11 repelling beads joined by 11 springs

Classical beads a to k move in three dimensions. Each of the springs ab, ai, bc, cd, ce, cf, fg, fj, fk, gh, hi has the energy r²/2, and each of the 55 pairs of beads adds 1/r, r being their distance. Springs can cross. Enclose the lowest energy E₀.

Bounds are rounded outwards (lower ones down, upper ones up), the best c down, and energies in other dimensions up. Unless stated otherwise, gaps come from the printed bounds.

For any w > 0, 1/r ≥ m(w) − wr²/2 with m = (3/2)w^(1/3), and equality at w = 1/r³. Giving each pair a weight w leaves Σ m(w) plus a quadratic form in the positions, with the matrix Ω = L − L(w), where L is the springs' graph Laplacian and L(w) that of the weights. So Ω ⪰ 0 proves E₀ ≥ Σ m(w).

Equal weights. The degrees are 2, 2, 4, 1, 1, 4, 2, 2, 2, 1, 1, and det(λ − L) = λ(λ − 1)³(λ³ − 9λ² + 20λ − 7)(λ⁴ − 10λ³ + 33λ² − 39λ + 11). Its lowest nonzero root, 0.40385, must cover the eigenvalue 11w of L(w), so w = 0.03671 (rounded down) and E₀ ≥ 27.41.

Paths. There are 11, 17, 19, 8 pairs at graph distances D = 1, 2, 3, 4. Try w = c/D³. By Cauchy–Schwarz a pair's r² is at most D times the sum of r² along a shortest path, so it loads each spring there by c/D², shared equally among such paths. The loads, divided by c, are
cf: 1 + 6/4 + 11/9 + 4/16 = 3.9722
bc fg: 1 + 4/4 + 7/9 + 4/16 = 3.0278
cd ce fj fk: 1 + 3/4 + 4/9 + 2/16 = 2.3194
ab gh: 1 + 2/4 + 5/9 + 4/16 = 2.3056
ai hi: 1 + 2/4 + 3/9 + 2/16 = 1.9583
Loads up to 1 keep Ω ⪰ 0, so c ≈ 0.2517. The unrounded c gives m ≈ 0.9471, 0.4736, 0.3157, 0.2368 and E₀ ≥ 26.36. Testing Ω directly allows c = 0.4249, for 31.38.

Free weights. E is convex in the Gram matrix of the beads, so its minimum in 10 dimensions is easy to find, and its unrounded distances give the best w, here rounded down.
pairs | D | r | w | m | r in 3D
ab gh | 1 | 1.351 | 0.405 | 1.1098 | 1.35
ai hi | 1 | 1.273 | 0.484 | 1.1777 | 1.27
bc fg | 1 | 1.544 | 0.271 | 0.9707 | 1.54
cd ce fj fk | 1 | 1.329 | 0.425 | 1.1278 | 1.33
cf | 1 | 1.852 | 0.157 | 0.8092 | 1.86
ac fh | 2 | 2.792 | 0.0459 | 0.5371 | 2.79
ah | 2 | 2.241 | 0.0888 | 0.6692 | 2.24
bd be gj gk | 2 | 2.342 | 0.0778 | 0.6404 | 2.34
bf cg | 2 | 2.758 | 0.0476 | 0.5436 | 2.76
bi gi | 2 | 2.385 | 0.0737 | 0.6289 | 2.38
cj ck df ef | 2 | 2.789 | 0.0461 | 0.5378 | 2.80
de jk | 2 | 1.802 | 0.171 | 0.8326 | 1.79
ad ae hj hk | 3 | 3.621 | 0.021 | 0.4138 | 3.62
af ch | 3 | 3.457 | 0.0242 | 0.4339 | 3.46
ag bh | 3 | 2.855 | 0.0429 | 0.5251 | 2.85
bg | 3 | 2.821 | 0.0445 | 0.5316 | 2.82
bj bk dg eg | 3 | 3.826 | 0.0178 | 0.3916 | 3.83
ci fi | 3 | 3.513 | 0.023 | 0.4266 | 3.51
dj dk ej ek | 3 | 3.486 | 0.0236 | 0.4303 | 3.27–3.72
aj ak dh eh | 4 | 4.515 | 0.0108 | 0.3316 | 4.52
di ei ij ik | 4 | 4.477 | 0.0111 | 0.3346 | 4.48
Ω has the diagonal 0.846, 0.924, 2.489, 0.172, 0.172, 2.489, 0.924, 0.846, 0.794, 0.172, 0.172, and exact elimination finds only the positive pivots 0.846, 0.505, 1.53, 0.02, 0.002, 0.517, 0.655, 0.02, 0.001, 0.0006. So E₀ ≥ 33.213. Weights of 14 digits (0.01 s) give 33.2320, and with the best of 150 descents in 3D,
33.2320 ≤ E₀ ≤ 33.2397.

Relative to the upper bound, the gap is 18% with equal weights, 21% with paths, 5.6% with the best c and 0.023% with free weights. The relaxed optimum spans 4 dimensions (numerically), with Σx² = 25.6, 18.7, 1.62, 1.62 along its principal axes. The trial has Σx² = 25.6, 18.9, 3.19. Of the gap, from unrounded values, 0.3% is the quadratic form Ω, and the tangents lose 99.7%, led by the rows of dj (97.8%) and de (1.4%). The best energies found in 1D (46.1803) and in 2D (33.5298) obey the same bound.